Envelope bounds from Coulomb and oscillator tangents

(a) A particle in three dimensions has H = −∇² + V with V = r² + 8r + 4 ln(r² + 2) (ħ²/2m = 1). E(n, ℓ) is the level with n radial nodes and angular momentum ℓ. Enclose E(0, 0), E(0, 1) and E(1, 5).
(b) As in (a), with V = 4r² + 8r + 4 ln(r² + 2).

Bounds are rounded outwards (lower ones down, upper ones up). Percentage gaps come from the rounded numbers as printed.

(a) Here V′ = 2r + 8 + 8r/(r² + 2), and
  (r²V′)′ = 6r² + 8r²(r² + 6)/(r² + 2)² + 16r ≥ 0
  (V′/r)′ = −16r/(r² + 2)² − 8/r² ≤ 0
So V is convex in −1/r and concave in r². It lies above each tangent A − Z/r, with levels A − Z²/(2n + 2ℓ + 2)², and below each tangent B + ω²r², with levels B + ω(4n + 2ℓ + 3).

E(0, 0). The best Coulomb contact solves r³V′ = 2, near r = 0.565. At r = 3/5, Z = r²V′ = 29826/7375 and A = V + rV′ = 17553/1475 + 4 ln(59/25), so E ≥ 17553/1475 + 4 ln(59/25) − (14913/7375)² > 11.2. For the oscillator r³V′ = 9/2 near 0.726. At r = 2/3, ω² = V′/(2r) = 95/11 and B = V − rV′/2 = 64/33 + 4 ln(22/9), so E ≤ 64/33 + 4 ln(22/9) + 3√(95/11) < 14.4.

E(0, 1). The best Coulomb contact solves r³V′ = 8, near r = 0.867. At r = 5/6, Z = r²V′ = 88325/10476 and A = V + rV′ = 20345/1164 + 4 ln(97/36), so E ≥ 20345/1164 + 4 ln(97/36) − (88325/41904)² > 17.0. For the oscillator r³V′ = 25/2 near 0.996. At r = 1, ω² = V′/(2r) = 19/3 and B = V − rV′/2 = 8/3 + 4 ln 3, so E ≤ 8/3 + 4 ln 3 + 5√(19/3) < 19.7.

E(1, 5). The best Coulomb contact solves r³V′ = 98, near r = 1.89. At r = 9/5, Z = r²V′ = 761238/16375 and A = V + rV′ = 142353/3275 + 4 ln(131/25), so E ≥ 142353/3275 + 4 ln(131/25) − (380619/114625)² > 39.0. For the oscillator r³V′ = 289/2 near 2.13. At r = 2, ω² = V′/(2r) = 11/3 and B = V − rV′/2 = 16/3 + 4 ln 6, so E ≤ 16/3 + 4 ln 6 + 17√(11/3) < 45.1.

The bounds, and their gap as a share of the state's kinetic energy, are
level | lower | upper | numerical (uncertified) | kinetic energy (uncertified) | gap
E(0, 0) | 11.2 | 14.4 | 13.78 | 4.07 | 79%
E(0, 1) | 17.0 | 19.7 | 19.15 | 6.11 | 44%
E(1, 5) | 39.0 | 45.1 | 43.93 | 15.5 | 39%

(b) Here V′ = 8r + 8 + 8r/(r² + 2), and
  (r²V′)′ = 24r² + 8r²(r² + 6)/(r² + 2)² + 16r ≥ 0
  (V′/r)′ = −16r/(r² + 2)² − 8/r² ≤ 0
So V is convex in −1/r and concave in r².

E(0, 0). The best Coulomb contact solves r³V′ = 2, near r = 0.523. At r = 1/2, Z = r²V′ = 31/9 and A = V + rV′ = 107/9 + 4 ln(9/4), so E ≥ 107/9 + 4 ln(9/4) − (31/18)² > 12.1. For the oscillator r³V′ = 9/2 near 0.663. At r = 2/3, ω² = V′/(2r) = 128/11 and B = V − rV′/2 = 64/33 + 4 ln(22/9), so E ≤ 64/33 + 4 ln(22/9) + 3√(128/11) < 15.8.

E(0, 1). The best Coulomb contact solves r³V′ = 8, near r = 0.783. At r = 3/4, Z = r²V′ = 3015/328 and A = V + rV′ = 3363/164 + 4 ln(41/16), so E ≥ 3363/164 + 4 ln(41/16) − (3015/1312)² > 18.9. For the oscillator r³V′ = 25/2 near 0.891. At r = 5/6, ω² = V′/(2r) = 4988/485 and B = V − rV′/2 = 670/291 + 4 ln(97/36), so E ≤ 670/291 + 4 ln(97/36) + 5√(4988/485) < 22.4.

E(1, 5). The best Coulomb contact solves r³V′ = 98, near r = 1.61. At r = 5/3, Z = r²V′ = 77800/1161 and A = V + rV′ = 2780/43 + 4 ln(43/9), so E ≥ 2780/43 + 4 ln(43/9) − (38900/8127)² > 47.9. For the oscillator r³V′ = 289/2 near 1.79. At r = 5/3, ω² = V′/(2r) = 1556/215 and B = V − rV′/2 = 560/129 + 4 ln(43/9), so E ≤ 560/129 + 4 ln(43/9) + 17√(1556/215) < 56.4.

The bounds, and their gap as a share of the state's kinetic energy, are
level | lower | upper | numerical (uncertified) | kinetic energy (uncertified) | gap
E(0, 0) | 12.1 | 15.8 | 15.28 | 4.96 | 75%
E(0, 1) | 18.9 | 22.4 | 21.87 | 7.72 | 45%
E(1, 5) | 47.9 | 56.4 | 55.41 | 22.2 | 38%